A triangle in the magnetic field B = 8

The vertices are (0, 0), (3, 0) and (0, 2). Bound the lowest eigenvalue λ₁ of the continuum (−i∇ − A)², with curl A = B and hard walls.

Bounds, including that on |A|, are rounded outwards (lower ones down, upper ones up). Percentages come from the printed bounds.

The flux is 8×3/2π = 3.82 quanta. Take A = B(−0.2x − 0.6y + 0.5, 0.4x + 0.2y − 0.5).

corner | A/B | squared
(0, 0) | (0.5, −0.5) | 0.5
(3, 0) | (−0.1, 0.7) | 0.5
(0, 2) | (−0.7, −0.1) | 0.5

So |A| ≤ 0.708B, and by the triangle inequality no √λₙ moves faster than 0.708 per unit of B. If the bound so carried for level n exceeds Ritz value n − 1, Lehmann–Goerisch restores tight lower bounds below n. Each step thus spends at least one level. At B = 0, where Lehmann–Goerisch starts the chain from Liu's bound on a higher level, 8.5702 ≤ λ₁ ≤ 8.5703. Each row carries one bound to the next field, checks it against the Ritz value below it, and encloses λ₁ there.

at the old B | new B | carried bound | Ritz | λ₁
λ₃₂ ≥ 165.8 | 0.05 | (√165.8 − 0.0354)² ≥ 164.8 | λ₃₁ ≤ 160.1 | 8.570 to 8.571
λ₂₈ ≥ 148.5 | 0.1 | (√148.5 − 0.0354)² ≥ 147.6 | λ₂₇ ≤ 143.1 | 8.570 to 8.571
λ₂₆ ≥ 138.7 | 0.15 | (√138.7 − 0.0354)² ≥ 137.8 | λ₂₅ ≤ 132.7 | 8.571 to 8.572
λ₂₄ ≥ 129.8 | 0.2 | (√129.8 − 0.0354)² ≥ 128.9 | λ₂₃ ≤ 124.0 | 8.571 to 8.572
λ₂₃ ≥ 122.2 | 0.25 | (√122.2 − 0.0354)² ≥ 121.4 | λ₂₂ ≤ 117.3 | 8.572 to 8.573
λ₂₁ ≥ 114.5 | 0.35 | (√114.5 − 0.0708)² ≥ 112.9 | λ₂₀ ≤ 109.0 | 8.574 to 8.575
λ₁₉ ≥ 107.1 | 0.6 | (√107.1 − 0.177)² ≥ 103.4 | λ₁₈ ≤ 100.3 | 8.583 to 8.584
λ₁₈ ≥ 99.46 | 0.8 | (√99.46 − 0.1416)² ≥ 96.65 | λ₁₇ ≤ 94.27 | 8.593 to 8.594
λ₁₆ ≥ 92.17 | 1.2 | (√92.17 − 0.2832)² ≥ 86.81 | λ₁₅ ≤ 85.63 | 8.623 to 8.624
λ₁₅ ≥ 85.10 | 1.6 | (√85.10 − 0.2832)² ≥ 79.95 | λ₁₄ ≤ 79.15 | 8.664 to 8.665
λ₁₄ ≥ 78.48 | 1.85 | (√78.48 − 0.177)² ≥ 75.37 | λ₁₃ ≤ 74.72 | 8.695 to 8.696
λ₁₃ ≥ 73.98 | 1.9 | (√73.98 − 0.0354)² ≥ 73.37 | λ₁₂ ≤ 72.36 | 8.702 to 8.703
λ₁₂ ≥ 71.98 | 2.4 | (√71.98 − 0.354)² ≥ 66.09 | λ₁₁ ≤ 65.42 | 8.781 to 8.782
λ₁₁ ≥ 65.08 | 2.75 | (√65.08 − 0.2478)² ≥ 61.14 | λ₁₀ ≤ 60.65 | 8.846 to 8.847
λ₁₀ ≥ 60.37 | 3.15 | (√60.37 − 0.2832)² ≥ 56.04 | λ₉ ≤ 55.44 | 8.932 to 8.933
λ₉ ≥ 55.29 | 3.8 | (√55.29 − 0.4602)² ≥ 48.65 | λ₈ ≤ 48.43 | 9.096 to 9.097
λ₈ ≥ 48.26 | 3.95 | (√48.26 − 0.1062)² ≥ 46.79 | λ₇ ≤ 46.33 | 9.138 to 9.139
λ₇ ≥ 46.26 | 4.7 | (√46.26 − 0.531)² ≥ 39.31 | λ₆ ≤ 39.05 | 9.370 to 9.371
λ₆ ≥ 38.98 | 5.3 | (√38.98 − 0.4248)² ≥ 33.85 | λ₅ ≤ 33.58 | 9.584 to 9.585
λ₅ ≥ 33.54 | 5.85 | (√33.54 − 0.3894)² ≥ 29.18 | λ₄ ≤ 28.82 | 9.800 to 9.801
λ₄ ≥ 28.80 | 6.75 | (√28.80 − 0.6372)² ≥ 22.36 | λ₃ ≤ 22.19 | 10.19 to 10.20
λ₃ ≥ 22.17 | 7.75 | (√22.17 − 0.708)² ≥ 16.00 | λ₂ ≤ 15.85 | 10.69 to 10.70
λ₂ ≥ 15.83 | 8 | (√15.83 − 0.177)² ≥ 14.45 | λ₁ ≤ 10.83 | 10.8285 to 10.8286

After 23 steps with 526 quintic functions (8.1 s), 10.8285 ≤ λ₁ ≤ 10.8286, a width of 0.0044% of the magnetic shift, which is about 10.8286 − 8.5702 = 2.2584. The Landau bound λ₁ ≥ B reaches 74% of λ₁, and the diamagnetic bound, which is the field-free 8.5702, reaches 79%. Uncertified, the field-free state has the position covariance C ≈ [0.109, −0.0235; −0.0235, 0.0713], so its shift B² det C/tr C ≈ 2.56 in the best linear gauge is 1.13 times the true one.